Lower bounds from smaller clusters, for charges (−1, −1, −1, +3, −1) of masses (10, 10, 5, 1, 1)

Five point charges move in continuous three-dimensional space, with H = Σ pᵢ²/2mᵢ + Σᵢ<ⱼ qᵢqⱼ/rᵢⱼ and ħ = 1. Particles 1 to 5 have charges −1, −1, −1, +3, −1 and masses 10, 10, 5, 1, 1. E is the bottom of the spectrum, at zero total momentum, with identical particles symmetric in space. Labels such as 14 name groups of particles. Bound E by splitting H.

Bounds are rounded outwards (lower ones down, upper ones up). Gaps, and percentages of them, come from the printed numbers.

If H is split into pieces, E is at least the sum of their ground energies. An attraction −g/r with kinetic energy νk²/2, where the momentum k is conjugate to the separation, has the ground energy −g²/(2ν). An isolated pair has ν = 1/mᵢ + 1/mⱼ:
attracting pairs | g | ν | energy alone
14, 24 | 3 | 1.1 | −45/11
34 | 3 | 1.2 | −3.75
45 | 3 | 2 | −2.25

Drop the repulsions (12, 13, 15, 23, 25, 35) and divide each particle's kinetic energy equally among its attractions. Rounded down, the pairs get ν₁₄ = ν₂₄ = 0.35; ν₃₄ = 0.45; ν₄₅ = 1.25, so E ≥ −½[2 × 9/0.35 + 9/0.45 + 9/1.25] ≥ −39.315. Better, particle 4 gives 0.36 to 14, 0.37 to 24 and 0.27 to 34. Then ν₁₄ = 0.46; ν₂₄ = ν₃₄ = 0.47; ν₄₅ = 1, and E ≥ −½[9/0.46 + 2 × 9/0.47 + 9/1] ≥ −33.432.

At zero total momentum p₁ can be eliminated, and any combination Σcₙpₙ with cⱼ − cᵢ = 1 (and c₁ = 0) is conjugate to the separation of i and j. A semidefinite program picks
k₁₄ = 0.39p₂ + 0.412p₃ + p₄ + 0.397p₅, ν₁₄ = 0.656
k₂₄ = −0.39p₂ + 0.022p₃ + 0.61p₄ + 0.007p₅, ν₂₄ = 0.656
k₃₄ = −0.511p₃ + 0.489p₄ + 0.005p₅, ν₃₄ = 0.719
k₄₅ = −0.005p₃ − 0.142p₄ + 0.858p₅, ν₄₅ = 1.352
To three decimals, Σνk² is 0.2p₂² + 0.299p₃² + 1.099p₄² + 1.099p₅² + 0.2p₂·p₃ + 0.2p₂·p₄ + 0.2p₂·p₅ + 0.201p₃·p₄ + 0.2p₃·p₅ + 0.201p₄·p₅, and twice the kinetic energy is 0.2p₂² + 0.3p₃² + 1.1p₄² + 1.1p₅² + 0.2p₂·p₃ + 0.2p₂·p₄ + 0.2p₂·p₅ + 0.2p₃·p₄ + 0.2p₃·p₅ + 0.2p₄·p₅. Unrounded, the latter minus the former is positive semidefinite. So E ≥ −½[2 × 9/0.656 + 9/0.719 + 9/1.352] ≥ −23.307.

A triple can also keep part of a repulsion. Each takes a positive part of the kinetic form, which fixes its three ν (rounded here, with their shares of the isolated values; the rest of each is spent in triples that lack that pair). Its energy is at least inf (hφ)/φ for its Hamiltonian h and any φ > 0 (Barta). Here log φ is a polynomial of 255 terms in compactified distances, and Bernstein expansions verify the infimum. With optimized shares:
124: potential −1.41/r₁₄ − 1.41/r₂₄ + 1/r₁₂, with ν₁₄ = 0.4444 (40%), ν₂₄ = 0.4444 (40%), ν₁₂ = 0.0326 (16%). Its pair 14 alone would have −2.237, and the triple is above −3.2131.
134 (and likewise 234): potential −1.08/r₁₄ − 1.23/r₃₄ + 1/r₁₃, with ν₁₄ = 0.3170 (29%), ν₃₄ = 0.3919 (33%), ν₁₃ = 0.0382 (13%). Its pair 34 alone would have −1.930, and the triple is above −2.3566.
145 (and likewise 245): potential −0.51/r₁₄ − 0.99/r₄₅ + 1/r₁₅, with ν₁₄ = 0.1503 (14%), ν₄₅ = 0.5662 (28%), ν₁₅ = 0.1378 (13%). Its pair 14 alone would have −0.8653, and the triple is above −0.8788.
345: potential −0.54/r₃₄ − 1.02/r₄₅ + 1/r₃₅, with ν₃₄ = 0.1770 (15%), ν₄₅ = 0.6296 (31%), ν₃₅ = 0.2200 (18%). Its pair 45 alone would have −0.8262, and the triple is above −0.8311.
So E ≥ −3.2131 − 2 × 2.3566 − 2 × 0.8788 − 0.8311 ≥ −10.515.

From above, 300 correlated Gaussians give E ≤ −9.475, in ball arithmetic. Relative to that energy:
pieces | E ≥ | gap | seconds
pairs, equal shares | −39.315 | 315% | –
pairs, tuned shares | −33.432 | 253% | –
pairs, mixed momenta | −23.307 | 146% | 0.03
triples | −10.515 | 11% | 84
Thus −10.515 ≤ E ≤ −9.475, from the row for triples. Triples close 92% of the gap that pairs leave.

The rest is uncertified. The triples' own trial energies add up to −10.465, so up to about 4.8% of their gap comes from bounding them, and the rest from the splitting. With the repulsions dropped, the best triples would give about −22.5. In the Gaussian state the repulsion is 2.29 (12), 3.92 (13, 23), 0.0158 (15, 25) and 0.00790 (35), or 45% of the pairs' gap of 13.832. Each triple's mean in that state exceeds its bound. The last column is the loss, relative to |E|, of the best splitting without that triple and its copies.
triple | mean | excess, over all copies | loss without it
124 | −2.9684 | 0.2447 | 29%
134 (×2) | −2.0953 | 0.5226 | 52%
145 (×2) | −0.7886 | 0.1804 | 19%
345 | −0.7392 | 0.0919 | 5.9%

The relaxations' optimal ⟨1/r⟩, beside the Gaussian state's:
pairs | coupling | pairs' optimum | triples' optimum | Gaussians
12 | +1 | dropped | 1.9 | 2.29
13, 23 | +1 | dropped | 1.6 | 1.96
14, 24 | −3 | 4.57 | 3.0 | 2.95
15, 25 | +1 | dropped | 0.26 | 0.00790
34 | −3 | 4.17 | 2.5 | 2.49
35 | +1 | dropped | 0.20 | 0.00790
45 | −3 | 2.22 | 0.50 | 0.00790